Quantum free energy of a sextic well with a negative quartic term at T = 1/2

With ħ and Boltzmann's constant 1, H = p²/2 + V on the whole line, and V = x⁶ − (3/2)x⁴ + x². Bound F = −T ln Z, where Z = tr e^(−H/T).

Bounds are rounded outwards (lower ones down, upper ones up), and the gaps between them come from the printed numbers, unless stated otherwise.

Take a Gaussian state centred at 0 with variances 3/11 in x and 1 in p. By Wick, ⟨x⁶⟩ = 405/1331, ⟨x⁴⟩ = 27/121 and ⟨x²⟩ = 3/11, so ⟨H⟩ = 1/2 + 405/1331 − 81/242 + 3/11 = 988/1331. The variances' product is (n + ½)² = 3/11, and that Bose occupation n gives the entropy S = (n + 1)ln(n + 1) − n ln n ≈ 0.1071. Any state has ⟨H⟩ − TS ≥ F (Gibbs–Bogoliubov), so F ≤ 0.6888.

Oscillator states |n⟩ of frequency 2 have ⟨H⟩ = (5/16)n³ − (3/32)n² + (25/16)n + 45/64, whose lowest values are 0.703, 2.484, 5.953, 12.984, 25.453. By Peierls's inequality their Boltzmann factors sum to at most Z, so all those with n ≤ 39 together give F ≤ 0.6892.

From below, V = (7/16)x² + P with P = (x²)(x² − 3/4)² ≥ 0. Dropping P lowers every level, and leaves a harmonic well with floor 0 and ω² = 7/8. The floor plus T ln(2 sinh(ω/2T)), about 0.38409, gives F ≥ 0.3840.

Golden–Thompson, tr e^(A+B) ≤ tr e^A e^B, puts F above its classical value: Z ≤ √(T/2π) ∫e^(−V/T). The first factor is 0.28209, and interval arithmetic puts the integral at most 1.545, so F ≥ 0.4152. Keeping ω²x²/2 with the kinetic energy, for ω = 4/3, Mehler's kernel gives Z ≤ √(ω/(2π sinh(ω/T))) ∫exp((κx² − V)/T) with κ = ω²/2 − Tω tanh(ω/2T) ≈ 0.3088. The first factor is 0.17214, and with κ unrounded the integral is at most 1.9285, so F ≥ 0.5513.

Jensen's inequality for paths about their centroid (Feynman–Hibbs) smears V with variance 1/(12T) = 1/6 into x⁶ + x⁴ + (3/4)x² + 1/9. The same formula then bounds Z from below, with an integral of at least 0.86272, so F ≤ 0.7066. Binding paths to their centroid with frequency ω = 2 (Feynman–Kleinert) cuts the variance to v = (T/ω²)(u coth u − 1) ≈ 0.134329, where u = ω/2T, and adds T ln(sinh u/u) − ω²v/2 ≈ 0.02895. The potential is then about x⁶ + 0.5149x⁴ + 0.6030x² + 0.1184. Unrounded, it gives an integral of at least 0.93364, so F ≤ 0.6671.

Another split, picked for its gap in a larger basis, is V = (13/4)x² − 27/8 + P with P = (x² + 3/2)(x² − 3/2)². Now keep P, and let Π project on the harmonic well's lowest states. The levels of ΠHΠ bound F from above. Replacing P by the smaller PΠ(ΠPΠ)⁻¹ΠP (Bazley–Fox) bounds it from below, and changes only finitely many harmonic levels, so the rest sum exactly. Gaps are relative to the estimated mean energy above V's minimum, Δ ≈ 0.720.
states | F ≥ | F ≤ | gap/Δ | time
2 | 0.581 | 0.756 | 24% | <0.01 s
4 | 0.612 | 0.659 | 6.5% | <0.01 s
6 | 0.634 | 0.645 | 1.5% | <0.01 s
8 | 0.6351 | 0.6403 | 0.72% | <0.01 s
12 | 0.63649 | 0.63696 | 0.065% | <0.01 s
16 | 0.636546 | 0.636609 | 0.0088% | <0.01 s
24 | 0.6365777 | 0.6365799 | 0.00031% | <0.01 s
32 | 0.6365781 | 0.6365790 | 0.00013% | <0.01 s
With 12 states the first levels lie in [0.6565, 0.6570], [2.259, 2.261], [4.57, 4.59], [7.58, 7.61], [11.05, 11.27]. With the first split, 12 states would leave an unrounded gap of 2.8% of Δ.

These are the bounds on F over a range of temperatures, with each simple method's parameters chosen anew.
T | harmonic: F ≥ | classical: F ≥ | Mehler: F ≥ | 32 states | Gaussian: F ≤ | Peierls: F ≤ | Hibbs: F ≤ | Kleinert: F ≤
2 | −1.152 | −0.485 | −0.404 | [−0.317, −0.316] | −0.073 | −0.163 | −0.304 | −0.307
1 | 0.009 | 0.266 | 0.367 | [0.456, 0.457] | 0.560 | 0.543 | 0.485 | 0.476
1/2 | 0.384 | 0.415 | 0.551 | [0.636, 0.637] | 0.689 | 0.690 | 0.707 | 0.668
1/4 | 0.461 | 0.370 | 0.560 | [0.656, 0.657] | 0.701 | 0.701 | 0.974 | 0.696
1/8 | 0.467 | 0.278 | 0.537 | [0.656, 0.657] | 0.701 | 0.701 | 3.585 | 0.700